Local energies for hard-core bosons on a pentagonal bipyramid

The bonds ⟨ij⟩ are 1–2, 1–5, 1–6, 1–7, 2–3, 2–6, 2–7, 3–4, 3–6, 3–7, 4–5, 4–6, 4–7, 5–6, 5–7. N bosons, at most one to a site, have H = Σ [V nᵢnⱼ − t(bᵢ†bⱼ + bⱼ†bᵢ)]. Enclose the lowest eigenvalue E₀ for
  (a) N = 4; t = 1; V = −1
  (b) N = 4; t = 2; V = 1

Bounds are rounded outwards (lower ones down, upper ones up). Percentages come from the rounded numbers as printed.

(a) No off-diagonal element is positive, so by Perron–Frobenius some ground state is nonnegative and has every symmetry. Up to the site permutations (1 2 3 4 5), (6 7) and (1 2)(3 5), the amplitudes (with their weights) are ψ₁ on 1111000 (5), ψ₂ on 1110010 (10), ψ₃ on 1101010 (10), ψ₄ on 1100011 (5), ψ₅ on 1010011 (5). The weight w counts the configurations that share an amplitude. H is symmetric for the squared norm Σ wψ², and ⟨H⟩ = Σ wψ(Hψ)/Σ wψ². On the amplitudes, H acts as
  (Hψ)₁ = −5ψ₁ − 4ψ₂ − 4ψ₃
  (Hψ)₂ = −2ψ₁ − 5ψ₂ − 2ψ₃ − 2ψ₄ − ψ₅
  (Hψ)₃ = −2ψ₁ − 2ψ₂ − 6ψ₃ − ψ₄ − 2ψ₅
  (Hψ)₄ = −4ψ₂ − 2ψ₃ − 5ψ₄ − 2ψ₅
  (Hψ)₅ = −2ψ₂ − 4ψ₃ − 2ψ₄ − 6ψ₅
The row sums are −13, −12, −13, −13, −14, so E₀ ≥ −14 (Gershgorin).

For any positive ψ, the lowest level is a weighted average of the entry-by-entry ratios Hψ/ψ, as the overlap of ψ with that nonnegative ground state shows. So the least ratio is a lower bound (Barta), while ⟨H⟩ is an upper bound. ψ = (5, 5, 5, 5, 6) gives Hψ = (−65, −61, −67, −67, −76), with ratios of about −13, −12.2, −13.4, −13.4, −12.67. The least gives E₀ ≥ −67/5 = −13.4, and ⟨H⟩ = (−1625 − 3050 − 3350 − 1675 − 2280)/(125 + 250 + 250 + 125 + 180) = −1198/93 ≤ −12.8817.

ψ = (9, 8, 9, 9, 10) gives Hψ = (−113, −104, −117, −115, −130), with ratios of about −12.56, −13, −13, −12.78, −13. The least gives E₀ ≥ −13, and ⟨H⟩ = (−5085 − 8320 − 10530 − 5175 − 6500)/(405 + 640 + 810 + 405 + 500) = −1187/92 ≤ −12.9021.

ψ = (56, 52, 59, 58, 66) gives Hψ = (−724, −672, −760, −748, −852), with ratios of about −12.93, −12.92, −12.88, −12.90, −12.91. The least gives E₀ ≥ −181/14 ≥ −12.9286, and ⟨H⟩ = (−202720 − 349440 − 448400 − 216920 − 281160)/(15680 + 27040 + 34810 + 16820 + 21780) ≤ −12.9048.

Hence −12.9286 ≤ E₀ ≤ −12.9048, a gap of 0.30% of the trial energy's depth below the best unsymmetrized configuration (at −5). Numerically (uncertified) E₀ ≈ −12.9049, so the lower bound has over 99% of the slack.

(b) Now
  (Hψ)₁ = −ψ₁ − 8ψ₂ − 8ψ₃
  (Hψ)₂ = −4ψ₁ + 5ψ₂ − 4ψ₃ − 4ψ₄ − 2ψ₅
  (Hψ)₃ = −4ψ₁ − 4ψ₂ − 2ψ₄ − 4ψ₅
  (Hψ)₄ = −8ψ₂ − 4ψ₃ + 5ψ₄ − 4ψ₅
  (Hψ)₅ = −4ψ₂ − 8ψ₃ − 4ψ₄
The row sums are −17, −9, −14, −11, −16, so E₀ ≥ −17.

ψ = (5, 3, 4, 3, 4) gives Hψ = (−61, −41, −54, −41, −56), with ratios of about −12.2, −13.67, −13.5, −13.67, −14. The least gives E₀ ≥ −14, and ⟨H⟩ = (−1525 − 1230 − 2160 − 615 − 1120)/(125 + 90 + 160 + 45 + 80) = −133/10 = −13.3.

ψ = (18, 12, 16, 13, 17) gives Hψ = (−242, −162, −214, −163, −228), with ratios of about −13.44, −13.5, −13.375, −12.54, −13.41. The least gives E₀ ≥ −27/2 = −13.5, and ⟨H⟩ = (−21780 − 19440 − 34240 − 10595 − 19380)/(1620 + 1440 + 2560 + 845 + 1445) ≤ −13.3293.

ψ = (77, 51, 68, 53, 72) gives Hψ = (−1029, −681, −906, −703, −960), with ratios of about −13.36, −13.35, −13.32, −13.26, −13.33. The least gives E₀ ≥ −147/11 ≥ −13.3637, and ⟨H⟩ = (−396165 − 347310 − 616080 − 186295 − 345600)/(29645 + 26010 + 46240 + 14045 + 25920) ≤ −13.3332.

Hence −13.3637 ≤ E₀ ≤ −13.3332, a gap of 0.19% of the trial energy's depth below the best unsymmetrized configuration (at 3). Numerically E₀ ≈ −13.3333, so the lower bound has over 99% of the slack.